A ladder of bounds on the lowest ¹A₁ and ³A₁ levels of CH₂⁶⁺ (isosceles triangle with apex angle 90°, R = 0.6 bohr)

Two electrons move in the continuum around fixed nuclei: H(1) and H(2) are each a distance R from C, at an angle of 90°, where R = 0.6. In atomic units Ĥ = h₁ + h₂ + 1/r₁₂, with h = −∇²/2 − 1/r_H(1) − 6/r_C − 1/r_H(2). Energies omit the nuclear repulsion, 2·6/0.6 + 1/0.8485 ≈ 21.179. The point group is C2v, with H(1) at (0, 0.42, −0.32), C at (0, 0, 0.11) and H(2) at (0, −0.42, −0.32). In each of the sectors ¹A₁ (totally symmetric) and ³A₁, the levels are E₀ ≤ E₁ ≤ …, with each multiplet counted once. Enclose E₀.

Bounds are rounded outwards (lower ones and ρ down, upper ones up). Percentage gaps come from the printed numbers.

The simplest bound unites the centres. With the hydrogen-like g_A = −∇²/2 − 8/r_A, h = (1/8)g_H(1) + (3/4)g_C + (1/8)g_H(2), so dropping the repulsion and filling each g's shells gives at least −64 for singlets (1s²) and −40 for triplets (1s 2s). The states of h below −1.61 are counted by the eigenvalues above 1 of its Birman–Schwinger kernel. Expanding that in 1950 Sturmians, with a bound on the rest, shows that eigenvalue number 31 is at most 0.903, so there are only 30: 13×a₁ + 7×b₂ + 7×b₁ + 3×a₂. Gaussian orbitals |i⟩ approximate those, and 3×b₁ + 3×b₂ + 6×a₁ + a₂ more allow for correlation. Bounds on their residuals prove h ≥ Σ eᵢ|i⟩⟨i| − 1.61(1 − P), where P projects on all 43. These are the main ones used below, with their radius about the centre of charge, their mean inverse distance from each kind of centre (which shows where they sit) and their e:

orbital | √⟨r²⟩ | ⟨1/r_H(1)⟩ | ⟨1/r_C⟩ | e
1a₁ | 0.303 | 1.69 | 6.00 | −21.354
2a₁ | 0.745 | 1.85 | 1.84 | −7.893
3a₁ | 0.98 | 0.98 | 1.65 | −6.375
4a₁ | 1.5 | 0.94 | 0.88 | −3.626
5a₁ | 1.5 | 0.84 | 0.87 | −3.486
6a₁ | 1.6 | 0.80 | 0.84 | −3.461

¹A₁ has 19·20/2 (a₁⊗a₁) + 10·11/2 (b₂⊗b₂) + 10·11/2 (b₁⊗b₁) + 4·5/2 (a₂⊗a₂) = 310 configurations. ³A₁ has 19·18/2 (a₁⊗a₁) + 10·9/2 (b₂⊗b₂) + 10·9/2 (b₁⊗b₁) + 4·3/2 (a₂⊗a₂) = 267 configurations. Without repulsion a configuration has its bare energy, the sum of its e. A state with an electron outside P is only known to lie above −21.354 − 1.61 = −22.964, a ceiling on every bound from these orbitals. Bazley's projection restores part of the repulsion: by Cauchy–Schwarz, 1/r₁₂ is at least the operator that is (Q r₁₂ Q)⁻¹ on a set Q of configurations and 0 elsewhere, so that replacement lowers every level.

Alone in Q, a configuration is lifted by 1/⟨r₁₂⟩, which is less than its true ⟨1/r₁₂⟩, while the others stay at their bare energies. The lowest few are:

sector | configuration | bare | ⟨r₁₂⟩ | bare + 1/⟨r₁₂⟩ | ⟨1/r₁₂⟩
¹A₁ | (1a₁)² | −21.354 − 21.354 = −42.708 | 0.3641 | −39.96 | 3.75
¹A₁ | 1a₁ 2a₁ | −21.354 − 7.893 = −29.247 | 0.7483 | −27.91 | 1.83
¹A₁ | 1a₁ 3a₁ | −21.354 − 6.375 = −27.729 | 0.8896 | −26.60 | 1.58
¹A₁ | 1a₁ 4a₁ | −21.354 − 3.626 = −24.980 | 1.435 | −24.28 | 0.884
¹A₁ | 1a₁ 5a₁ | −21.354 − 3.486 = −24.840 | 1.456 | −24.15 | 0.869
³A₁ | 1a₁ 2a₁ | −21.354 − 7.893 = −29.247 | 0.8001 | −28.00 | 1.48
³A₁ | 1a₁ 3a₁ | −21.354 − 6.375 = −27.729 | 0.9162 | −26.64 | 1.30
³A₁ | 1a₁ 4a₁ | −21.354 − 3.626 = −24.980 | 1.439 | −24.29 | 0.845
³A₁ | 1a₁ 5a₁ | −21.354 − 3.486 = −24.840 | 1.460 | −24.16 | 0.831
³A₁ | 1a₁ 6a₁ | −21.354 − 3.461 = −24.815 | 1.520 | −24.16 | 0.796

With Q made of all configurations of the lowest orbitals (34 s in all), each sector's first two levels are bounded as follows:

orbitals | size of Q in ¹A₁ | E₀ ≥ | E₁ ≥ | size of Q in ³A₁ | E₀ ≥ | E₁ ≥
1 | 1 | −39.962 | −29.247 | 0 | −29.247 | −27.729
2 | 3 | −39.908 | −27.876 | 1 | −27.998 | −27.729
3 | 4 | −39.903 | −27.871 | 1 | −27.998 | −27.729
4 | 5 | −39.898 | −27.868 | 1 | −27.998 | −27.729
6 | 10 | −39.842 | −27.864 | 4 | −27.987 | −26.624
9 | 20 | −39.834 | −27.825 | 11 | −27.961 | −26.623
13 | 34 | −39.824 | −27.806 | 21 | −27.949 | −26.619
30 | 153 | −39.797 | −27.787 | 123 | −27.935 | −26.571
36 | 223 | −39.699 | −27.705 | 187 | −27.886 | −26.522
43 | 310 | −39.352 | −27.590 | 267 | −27.837 | −26.483

For a normalized ψ of K symmetrized correlated Gaussians, λ = ⟨Ĥ⟩ is an upper bound and r = (Ĥ − λ)ψ is the residual. If λ < ρ ≤ E₁, then (Ĥ − E₀)(Ĥ − ρ) ≥ 0, which gives Temple's E₀ ≥ λ − ‖r‖²/(ρ − λ). Even with half its kinetic energy, h is certified to stay above −41. So with T the electrons' kinetic energy and any s > 0, Ĥ + c ≥ (T + s)/2 for c = 82 + s/2. Dividing the product by Ĥ + c discounts the residual's short wavelengths, and gives the weighted bound E₀ ≥ λ − μ(ρ + c)/(ρ − λ) for a certified μ ≥ 2⟨r|(T + s)⁻¹|r⟩. Both norms are rounded up far enough to cover the rounding of λ.

¹A₁ has ρ = −27.59, s = 20 and c = 92:

K | λ | ‖r‖² | μ | Temple's bound | weighted bound | seconds
2 | −38.347 | 631 | 1.63 | −97.1 | −48.107 | 0.1
4 | −38.915 | 431 | 0.435 | −77.0 | −41.390 | 0.2
8 | −39.080 | 203 | 0.0627 | −56.8 | −39.432 | 0.5
16 | −39.1009 | 94.2 | 0.00954 | −47.29 | −39.1543 | 1.1
32 | −39.10453 | 30.6 | 0.000665 | −41.77 | −39.10825 | 2.2
64 | −39.104771 | 12.7 | 4.81×10⁻⁵ | −40.21 | −39.105041 | 5.5
128 | −39.1047872 | 6.04 | 4.69×10⁻⁶ | −39.630 | −39.1048135 | 17

In the last row ρ − λ = 11.5147872, so the weighted bound subtracts 4.69×10⁻⁶·64.41/11.5147872 ≤ 0.0000263.

³A₁ has ρ = −26.483, s = 20 and c = 92:

K | λ | ‖r‖² | μ | Temple's bound | weighted bound | seconds
4 | −27.394 | 284 | 0.446 | −339.2 | −59.470 | 0.1
8 | −27.709 | 182 | 0.174 | −176.2 | −37.008 | 0.3
16 | −27.795 | 95.9 | 0.0370 | −100.9 | −29.643 | 0.7
32 | −27.813 | 46.7 | 0.00512 | −63.0 | −28.066 | 1.6
64 | −27.8159 | 18.6 | 0.000515 | −41.8 | −27.8413 | 4.8
128 | −27.81613 | 6.18 | 5.84×10⁻⁵ | −32.46 | −27.81901 | 16
256 | −27.816148 | 4.72 | 1.18×10⁻⁵ | −31.36 | −27.816728 | 72

In the last row ρ − λ = 1.333148, so the weighted bound subtracts 1.18×10⁻⁵·65.517/1.333148 ≤ 0.000580.

Here are the lower bounds together. In brackets is each one's gap to the best upper bound, relative to the ionization energy (the ion's ground energy, from a separate trial function, less this level's upper bound: −21.350 + 39.104 = 17.754 for ¹A₁, −21.350 + 27.816 = 6.466 for ³A₁).

method | ¹A₁ | ³A₁
united centres | −64 (140%) | −40 (188%)
bare | −42.708 (20%) | −29.247 (22%)
Bazley, one configuration | −39.962 (4.8%) | −27.998 (2.8%)
Bazley, 43 orbitals | −39.352 (1.4%) | −27.837 (0.32%)
Temple | −39.630 (3.0%) | −31.36 (55%)
weighted | −39.1048135 (0.00015%) | −27.816728 (0.0090%)
E₀ ∈ | [−39.1048135, −39.1047872] | [−27.816728, −27.816148]

³A₁ − ¹A₁ is in [11.2880592, 11.2886655], and the first row whose bound on ³A₁ proves that order is "bare". Adding at least 21.178 for the centres puts ¹A₁ above −17.927, at least 14.420 above separated ground-state C⁴⁺ + H⁺ + H⁺ (at most −(6 − 5/16)² ≤ −32.347, by a screened 1s² trial function). Adding at least 21.178 for the centres puts ³A₁ above −6.639, at least 11.861 above separated ground-state C⁵⁺ + H + H⁺ (−18 − 1/2 = −18.5). The lowest triplet is ³A₁, as the same methods give ³B₂ ≥ −27.413, ³B₁ ≥ −26.819 and ³A₂ ≥ −24.052. The last trial functions have these means, which are not bounds (Σ runs over the electrons, and equivalent centres are averaged):

state | kinetic energy | r₁₂ | 1/r₁₂ | Σ1/r_H(1) | Σ1/r_C
¹A₁ | 32.466 | 0.394 | 3.443 | 3.386 | 11.374
³A₁ | 23.792 | 0.859 | 1.373 | 3.458 | 7.678